Barta's bound for the XXZ model on a 12-site fragment of the honeycomb lattice

For 12 spins 1/2, H = Σ (SᵢˣSⱼˣ + SᵢʸSⱼʸ + 2 SᵢᶻSⱼᶻ) over 11 bonds: 1–2, 2–3, 3–5, 4–6, 5–6, 5–8, 7–8, 7–9, 8–10, 10–11, 11–12. Bound the lowest energy E with total Sᶻ = 0, and the step from E to the lowest energy with Sᶻ = 1.

Bounds are rounded outwards (lower ones down, upper ones up) unless marked “about”, and the stars' minima are rounded down. Errors and the step's range come from the printed bounds.

Rotating the sublattice {1,3,6,8,9,11} by π about z (Marshall) makes every exchange element −1/2, so E ≥ min Hψ/ψ for any ψ > 0 on the 924 configurations with 6 spins down. If a counts antiparallel bonds, ψ = 1 has Hψ/ψ = 5.5 − 1.5a. As a is at most 11 and averages 11×2×6×6/(12×11) = 6, −11 ≤ E ≤ −3.500.

Take ψ = tᵃ with t = 1.57. Exchanging an antiparallel bond's spins adds −½t^(the change in a) to the diagonal energy. The worst configuration at each a:
a | configurations | down spins of the worst | Hψ/ψ
11 | 2 | {1,3,6,8,9,11} | −5.5 − ½(4t⁻¹ + 2t⁻² + 4t⁻³ + t⁻⁴) ≥ −7.779
10 | 10 | {2,4,5,8,9,11} | −4.5 − ½(8t⁻¹ + 2t⁻²) ≥ −7.454
9 | 42 | {1,3,4,7,8,11} | −3.5 − ½(2t + 1 + 4t⁻¹ + 2t⁻²) ≥ −7.250
8 | 112 | {1,5,6,8,9,11} | −2.5 − ½(t³ + 2t + 4t⁻¹ + t⁻²) ≥ −7.482
7 | 188 | {1,3,5,6,9,11} | −1.5 − ½(t⁴ + 2t + 2 + 2t⁻¹) ≥ −7.745
6 | 212 | {2,3,4,9,10,11} | −0.5 − ½(2t³ + 4t) ≥ −7.510
5 | 188 | {1,2,4,7,8,10} | 0.5 − ½(t⁴ + 2t² + 2t) ≥ −6.573
4 | 116 | {1,4,5,6,8,10} | 1.5 − ½(2t³ + t² + t) ≥ −4.388
3 | 50 | {1,2,7,8,9,10} | 2.5 − ½(t⁴ + 2t²) ≥ −3.003
2 | 2 | {4…9} | 3.5 − ½(2t³) ≥ −0.370
1 | 2 | {1…6} | 4.5 − ½(t⁴) ≥ 1.462
So E ≥ −7.779. Raising t worsens the row a = 7, and lowering it a = 11. Numerically, those values of a hold 4.4% and 34% of the true state's weight.

For comparison, a star of d bonds with Sᶻ = m has its lowest level at −Δ/4 − ½√((d+1)²/4 + (Δ² − 1)m²) if |m| ≤ (d − 1)/2, where Δ = 2 is the zz coupling. Its polarized states, at Δd/4, lie higher. H is the sum of the stars of 1, 2 and 3 bonds around {1,3,6,8,9,11}, with the minima −0.5 − 2/4, −0.5 − ½√(1.5² + 3×0.5²) and −0.5 − ½√(2² + 3×1²), so E ≥ −2×1 − 3×1.367 − 1.823 = −7.924.

The eigenvector certifies −7.02166 ≤ E ≤ −7.02165. Barta's and Rayleigh's bounds, each optimized, with parameters counted after symmetry and errors relative to that upper end:
  tᵃ (1 parameter): −7.771 (11%) and −6.646 (5.3%)
  a factor per bond (6 parameters): −7.498 (6.8%) and −6.868 (2.2%)
  + pairs at distance 2 (12 parameters): −7.377 (5.1%) and −6.904 (1.7%)
  + all pairs (30 parameters, 0.1 s): −7.118 (1.4%) and −7.0176 (0.058%)
Rayleigh's best t is about 2.397, and at its unrounded value Barta's bound is about −24.2.

With 5 spins down, such functions give [−6.534, −6.3742]. So by them alone the step lies between −6.534 + 7.0176 = 0.4836 and −6.3742 + 7.118 = 0.7438. That sector's eigenvector certifies [−6.38169, −6.38168], and the two eigenvectors narrow the difference to [0.63996, 0.63998].